Gap between bands −2 and −1 in the continuum model of graphene twisted by 1.1°, with a sublattice mass

Write wave vectors in the basis of two unit moiré reciprocal vectors, the second 60° anticlockwise of the first, so that G has integer entries and K = (1/3, 1/3). In one valley and in meV, layer 1 has 330 σ·p + 10 σz with p = k + G + K, and layer 2 has 330 σ·p − 30 σz with p = k + G − K. Tunnelling from 2 to 1 is T = Σ (60 + 120 σ·n) exp(iq·r), over q = (−1/3, −1/3), (2/3, −1/3), (−1/3, 2/3), where n is q's direction turned anticlockwise by 90°. Number the bands in order as …, −1, 1, …, continuing from the bare cones. Bound Δ = min E₋₁(k) − max E₋₂(k).

Bounds, including those on ‖W‖ and |k| below, are rounded outwards (lower ones down, upper ones up). Percentages and bounds on Δ come from the printed numbers.

T is 60 times one sum of three phases on its diagonal, and 120 times two others off it, and the three sums' squared sizes add up to 9. So W, which is all of H but the kinetic term, has ‖W‖ ≤ 3√(60² + 120²) + 30 ≤ 433.

H has no lowest level, so a truncated matrix A gives no bound by itself. In the window |E| < 140, and for |k| ≤ 0.578, an omitted wave keeps a margin d = 330(|G ± K| − 0.578) − 433 − 140. If every d is positive, the omitted block of H − E has an inverse between ±1/d, even while W is being switched on. So by the Schur complement, with N states kept, bands −2 and −1 lie between levels N/2 − 1 and N/2 of A − R and the same levels of A + R, where R = Σ W|p⟩⟨p|W/d over the omitted states. A bound counts only if it falls inside the window. Where a coarse search puts the edges:

states | least d | E₋₂ at (0, 1/12), in A | certified | E₋₁ at Γ, in A | certified
24 | 330(√(7/3) − 0.578) − 573 ≈ −260 | −61.91 | no bound | −14.01 | no bound
48 | 330(√(13/3) − 0.578) − 573 ≈ −77 | −60.50 | no bound | −13.73 | no bound
108 | 330(√(25/3) − 0.578) − 573 ≈ 189 | −60.500 | [−60.516, −60.482] | −13.582 | [−13.603, −13.561]

In A, E₋₂ is too low with 24 states, and E₋₁ is too low with 24 or 48 states. Threefold rotations leave 1/3 of the zone, a polygon with corners Γ = (0, 0), M′ = (1/2, −1/2), M = (0, 1/2), K′ = (2/3, −1/3) and K = (1/3, 1/3).

k | bare cones | E₋₂ | E₋₁
Γ | −191, −191 | [−62.3, −62.2] | [−13.7, −13.5]
M′ | −95, −95 | [−116.0, −115.6] | [−6.9, −6.7]
K | −191, 0 | [−117.4, −116.8] | [−6.5, −6.0]
K′ | −191, 0 | [−118.4, −117.7] | [−6.1, −5.6]

A is affine in k. On a triangle, the top Ritz value of A + R in the centre's states up to band −2 is convex, and so greatest at a corner. Six triangles give E₋₂ ≤ −30.4:

corners | top Ritz value there
Γ, M, (1/6, 1/6) | −30.5, −110.2, −80.2
Γ, (1/3, −1/6), K | −33.0, −67.5, −100.4
Γ, M′, (1/3, −1/6) | −30.4, −110.2, −80.4
(1/6, 1/6), M, K | −80.6, −110.4, −111.5
(1/3, −1/6), M′, K′ | −80.9, −110.6, −112.5
(1/3, −1/6), K′, K | −76.9, −104.2, −88.5

For E₋₁, add to A − R a large multiple of the projector on the centre's states up to band −2. By its rank, the least eigenvalue is still at most the level that bounds E₋₁. That is concave, and so least at a corner. Six triangles give E₋₁ ≥ −37.1:

corners | least eigenvalue there
Γ, M, (1/6, 1/6) | −32.3, −21.8, −11.5
Γ, (1/3, −1/6), K | −37.1, −17.7, −33.7
Γ, M′, (1/3, −1/6) | −32.2, −20.8, −11.6
(1/6, 1/6), M, K | −13.4, −14.5, −12.1
(1/3, −1/6), M′, K′ | −13.2, −14.1, −11.6
(1/3, −1/6), K′, K | −15.4, −20.4, −34.4

Conversely, E₋₂ ≥ −60.41 at (0, 1/16), found by the bisection below, and E₋₁ ≤ −13.561 at Γ, so Δ ≤ 46.849. The slack is the distance to that, as a share of its size. Now bisect the worst cell repeatedly, each half keeping its parent's bound if that is better.

triangles | max E₋₂ ≤ | min E₋₁ ≥ | Δ ≥ | slack | time
6 + 6 | −30.4 | −37.1 | −6.7 | 114% | 0.2 s
24 + 24 | −59.3 | −16.3 | 43.0 | 8.2% | 1.0 s
100 + 100 | −60.32 | −13.61 | 46.71 | 0.30% | 4.7 s

So 46.71 ≤ Δ ≤ 46.849 meV. Discarding the cells whose bounds rule them out puts the maximum within 0.063 of (0, 1/16), up to symmetry.